Weighted clusters for the spin-1/2 Heisenberg model on the martini lattice with centred triangles, J = (1, 1, 1)

Spins 1/2 sit on the infinite martini lattice with centred triangles. Its 2D cell has five sites (A1 to A3, B, C), and B(0,−1) is B shifted by (0,−1) cells. Each cell's nine bonds form three symmetry classes:
class 1, J₁ = 1: A1–A2, A1–A3, A2–A3 (making triangles)
class 2, J₂ = 1: A1–B(0,−1), A2–B, A3–B(−1,0) (making three-arm stars)
class 3, J₃ = 1: A1–C, A2–C, A3–C (spokes, making three-arm stars)
H = Σ J Sᵢ·Sⱼ counts each bond once, with ħ = 1. Bound the ground-state energy per site, e.

Bounds are rounded outwards (lower ones down, upper ones up). Gaps and percentages come from the printed numbers.

Let c₁, c₂, c₃ be the means of ⟨S·S⟩ over each class. Then e = 0.6 c₁ + 0.6 c₂ + 0.6 c₃. Adding angular momenta shows 3c₂ ≥ −5/4 on a three-arm star (B, A2, A1(0,1), A3(1,0)), 3c₁ ≥ −3/4 on a triangle (A1, A2, A3) and c₁ + 2c₃ ≥ −3/4 on a triangle (A1, A3, C). Multiplying by 0.2, 0.1 and 0.3 and summing gives e ≥ −0.5500.

Any state bounds e from above. These repeat a unit along the given cell vectors, perhaps with commuting or disjoint gates on top, so that interval arithmetic can evaluate them on the infinite lattice.
optimized unit | repeated by | e ≤
ten unentangled spins | (1,0) (1,−2) | −0.25 + 10⁻⁶
ten spins with 18 commuting gates exp(−iθSᶻSᶻ), one a bond, in local axes | (1,0) (1,−2) | −0.4095
one 15-site cluster | (1,1) (1,−2) | −0.4186
one 16-site and one 4-site cluster joined by one 4-site and two 3-site gates | (2,0) (0,2) | −0.4386

For Anderson's cluster bound, spread one cell's total couplings, 3 for c₁, 3 for c₂ and 3 for c₃, over the matching terms in a cluster, to make an operator W. Averaged over its symmetry copies, ⟨W⟩ = 5e in the ground state, so e ≥ λ/5 for its lowest eigenvalue λ. The weights can be tuned, and other terms added with weights that cancel over equivalent places, since neither changes that average. These are five of 43 clusters tried with tuned weights, each the best trade-off of bound and simplicity in its size range, except V, picked as a weaker contrast:
I, A1 with its four neighbours and two further sites: A1, C, B(0,−1), A2, A3, A2(0,−1), A3(1,−1)
II, A1 with its four neighbours and four further sites: A1, C, B(0,−1), A2, A3, A2(0,−1), A3(1,−1), B, B(−1,0)
III, A1 with its four neighbours and six further sites: A1, C, B(0,−1), A2, A3, A2(0,−1), A3(1,−1), B, B(−1,0), A2(−1,0), A3(1,0)
IV, B with its three neighbours and nine further sites: B, A2, A1(0,1), A3(1,0), C, C(1,0), C(0,1), A1, A3, A1(1,0), A2(1,0), A2(0,1), A3(0,1)
V, C with its three neighbours and nine further sites: C, A1, A2, A3, B, B(−1,0), B(0,−1), A1(0,1), A2(−1,0), A2(0,−1), A3(1,0), A1(−1,1), A3(1,−1)

The table has certified lower bounds on e, with the number of free weights in brackets. The gap is from a row's best bound to the best trial state's energy, relative to that energy's magnitude, 0.4386.
cluster | sites | bonds by class | equal weights | tuned weights | added pair terms | added four-site terms | gap | seconds
I | 7 | 3+3+3 | −0.5210 | −0.4946 (3) | −0.4890 (4) | −0.4873 (6) | 11% | <0.1
II | 9 | 3+5+3 | −0.5036 | −0.4802 (4) | −0.4726 (9) | −0.4690 (45) | 6.9% | 0.3
III | 11 | 3+7+3 | −0.5311 | −0.4780 (5) | −0.4704 (16) | not run | 7.3% | 0.4
IV | 13 | 9+3+9 | −0.4886 | −0.4696 (2) | none free | −0.4694 (3) | 7.0% | 2
V | 13 | 3+9+3 | −0.5118 | −0.4717 (1) | −0.4670 (2) | −0.4670 (3) | 6.5% | 2
On V, tuned weights close 55% of the gap from −0.5118, added pair terms 6.4% and added four-site terms none.

Number the sites of IV from 1 to 13. Each row's terms share its weight evenly.
for | terms | equal weight | mean in a ground state of that W | tuned weight
c₁ | 2–8, 2–9, 3–12, 3–13, 4–10, 4–11 | 2 | −0.202 | 2.7
c₁ | 8–9, 10–11, 12–13 | 1 | −0.149 | 0.3
c₂ | 1–2, 1–3, 1–4 | 3 | −0.396 | 3
c₃ | 2–5, 3–7, 4–6 | 1 | −0.100 | 1.79
c₃ | 5–8, 5–9, 6–10, 6–11, 7–12, 7–13 | 2 | −0.300 | 1.21
Equal weights let c₃ be −0.300 on 5–8 but −0.100 on the equivalent 2–5. Tuning gives these two terms the weights 0.20 and 0.60, and both means become −0.241 in a mixture of the tuned W's lowest states. For total Sᶻ = 1/2, 3/2, 5/2, 7/2, 9/2, W's lowest levels are −2.3487, −2.3487, −2.3487, −2.3468, −1.2297, and no other sector goes below the least of them. With these rounded weights, interval Cholesky factorization proves W ≥ −2.3487, so e ≥ −0.4698. The table's −0.4696 comes from a separate certificate, with the weights tuned to seven decimals.

The best lower bound is the table's entry for V with added pair terms, whose certificate isn't printed. So −0.4670 ≤ e ≤ −0.4386, which is 0.1886 to 0.2170 below the unentangled state's −0.25. Diagonalizing 20 sites with periods (2,−2) (1,1) gives an uncertified −0.4562.
uncertified mean | optimum of cluster V | best trial state | difference × coefficient in e
c₁ | −0.1717 | −0.1565 | 0.0091
c₂ | −0.3770 | −0.3471 | 0.0179
c₃ | −0.2295 | −0.2276 | 0.0011
The last column adds up to 0.0281, which differs from cluster V's gap of 0.0284 owing to rounding.

Retuning cluster IV, without added terms, at other values of J₂ gives these bounds, beside its uncertified means:
J₂ | e ≥ | c₁ | c₂ | c₃
0.25 | −0.3177 | −0.22 | −0.23 | −0.25
0.5 | −0.3610 | −0.19 | −0.33 | −0.25
0.75 | −0.4135 | −0.17 | −0.37 | −0.24
1.25 | −0.5275 | −0.15 | −0.39 | −0.24
1.5 | −0.5864 | −0.15 | −0.40 | −0.23
2 | −0.7061 | −0.14 | −0.40 | −0.23
Used as a trial state at another J₂, the original ground state has energy e + (0.6 c₂)(J₂ − 1), which can't be below that row's bound. Since e ≤ −0.4386, J₂ = 2 gives c₂ ≥ (−0.7061 + 0.4386)/0.6 ≥ −0.446 and J₂ = 0.25 gives c₂ ≤ (−0.3177 + 0.4386)/(−0.45) ≤ −0.268.